C–H stretches of the ethylperoxy radical with 2 quanta

In the ethylperoxy radical (SMILES CCO[O]), with the dihedral O–O–C–C near 180°, take 3 C–H bonds that share their C atom, namely those of the CH₃ group, and no other motion. With Δrᵢ a bond's extension and Morse parameters a = (1.93, 1.93, 1.92) Å⁻¹, let xᵢ = aᵢΔrᵢ ∈ ℝ, pᵢ = −i∂/∂xᵢ and yᵢ = 1 − exp(−xᵢ). Masses, angles and B3LYP/def2-SVP force constants, rounded, give in cm⁻¹

H = 67.5(p₁² + p₂²) + 66.8p₃² − 3.3p₁p₂ − 3.26(p₁p₃ + p₂p₃) + 36000(y₁² + y₂²) + 36400y₃² + 300y₁y₂ + 270(y₁y₃ + y₂y₃).

With eigenvalues E₀ ≤ E₁ ≤ … counted by multiplicity, enclose the cluster E₄ to E₉, in which the bonds share 2 quanta. All claims are about this model, not about experiment.

Bounds, including derived ones and the highest Ritz value, are rounded outwards (lower ones down, upper ones up), and the fraction paid for each cross term is rounded up. Percentages come from the printed numbers.

Uncoupled, the Morse levels are 3117.691(v + ½) − 67.5(v + ½)² for bonds 1, 2 and 3118.666(v + ½) − 66.8(v + ½)² for bond 3. In products of those states the cluster's diagonal energies are 10458.4 for |200⟩, |020⟩; 10594.0 for |110⟩; 10596.3 for |101⟩, |011⟩; 10464.5 for |002⟩. Moving one quantum gives elements such as ⟨200|H|110⟩ = −40.4, ⟨200|H|101⟩ = −40.9, ⟨110|H|101⟩ = −30.0 and ⟨101|H|011⟩ = −29.6; for harmonic bonds 1 and 2 with a single quantum it would be −1.65·23.09 + 150/23.09 = −31.6, where 23.09 is √(36000/67.5). The eigenvalues of this block are the usual local-mode estimate, and are not bounds.

To count levels, pay for each cross term out of its two squares (2|ab| ≤ a² + b²). That leaves 0.95 of the pᵢ² terms and (0.991, 0.991, 0.992) of the yᵢ² terms, so H is at least a sum of Morse oscillators with levels 3025.044(v + ½) − 64.125(v + ½)² for bonds 1, 2 and 3027.517(v + ½) − 63.46(v + ½)² for bond 3. It gives E₄ ≥ 10156.2, which is 247 too low. But it has just 10 states with at most 2 quanta, and the lowest of the others, |030⟩, proves E₁₀ ≥ 12796.5.

That is 2161 above the highest Ritz value in those 10 products, 10635.35, so Temple's inequality, with that Ritz vector's variance, gives E₉ ≥ 10630.94. For the other levels it would divide by spacings inside the cluster. Lehmann's method needs only the outer gap: if (H − λ)(H − 12796.5) is negative on a j-dimensional space, then E_(10−j) > λ. The table gives the distance between Lehmann's and Ritz's bounds before rounding, for three levels and for the widest in the cluster, which is also given relative to the cluster's spread of 230.

quanta in the basis | functions | E₀ | E₄ | E₉ | widest | widest/spread | time
≤ 2 | 10 | 0.060 | 8.2 | 4.4 | 8.2 | 3.6% | 60 ms
≤ 4 | 35 | 0.00050 | 1.2 | 0.55 | 1.2 | 0.52% | 60 ms
≤ 6 | 84 | 8.6×10⁻⁶ | 0.014 | 0.0091 | 0.014 | 0.0061% | 300 ms
≤ 8 | 165 | 5.0×10⁻⁷ | 0.00036 | 0.00023 | 0.00036 | 0.00016% | 500 ms

The best enclosures are 4626.04931 ≤ E₀ ≤ 4626.04932 and the following. The last column is the Ritz state's weight on products with all quanta in one bond, uncertified.

level | enclosure | block's eigenvalue | which is | weight
E₄ | [10403.3614, 10403.3619] | 10406.44 | too high | 0.71
E₅ | [10447.8550, 10447.8555] | 10450.16 | too high | 0.95
E₆ | [10451.9258, 10451.9262] | 10454.22 | too high | 0.94
E₇ | [10585.3223, 10585.3227] | 10587.12 | too high | 0.29
E₈ | [10632.9158, 10632.9161] | 10634.53 | too high | 0.05
E₉ | [10633.7238, 10633.7241] | 10635.34 | too high | 0.05

The same calculation encloses the lower clusters. The lowest 3 levels of a cluster span [91.553, 91.554] with 1 quantum and [48.563, 48.565] with 2. So for these C–H bonds the span provably shrinks from 1 to 2 quanta.

Gaps and ratios use the printed bounds unless stated. Intermediate decimals and uncertified values are each rounded from full precision.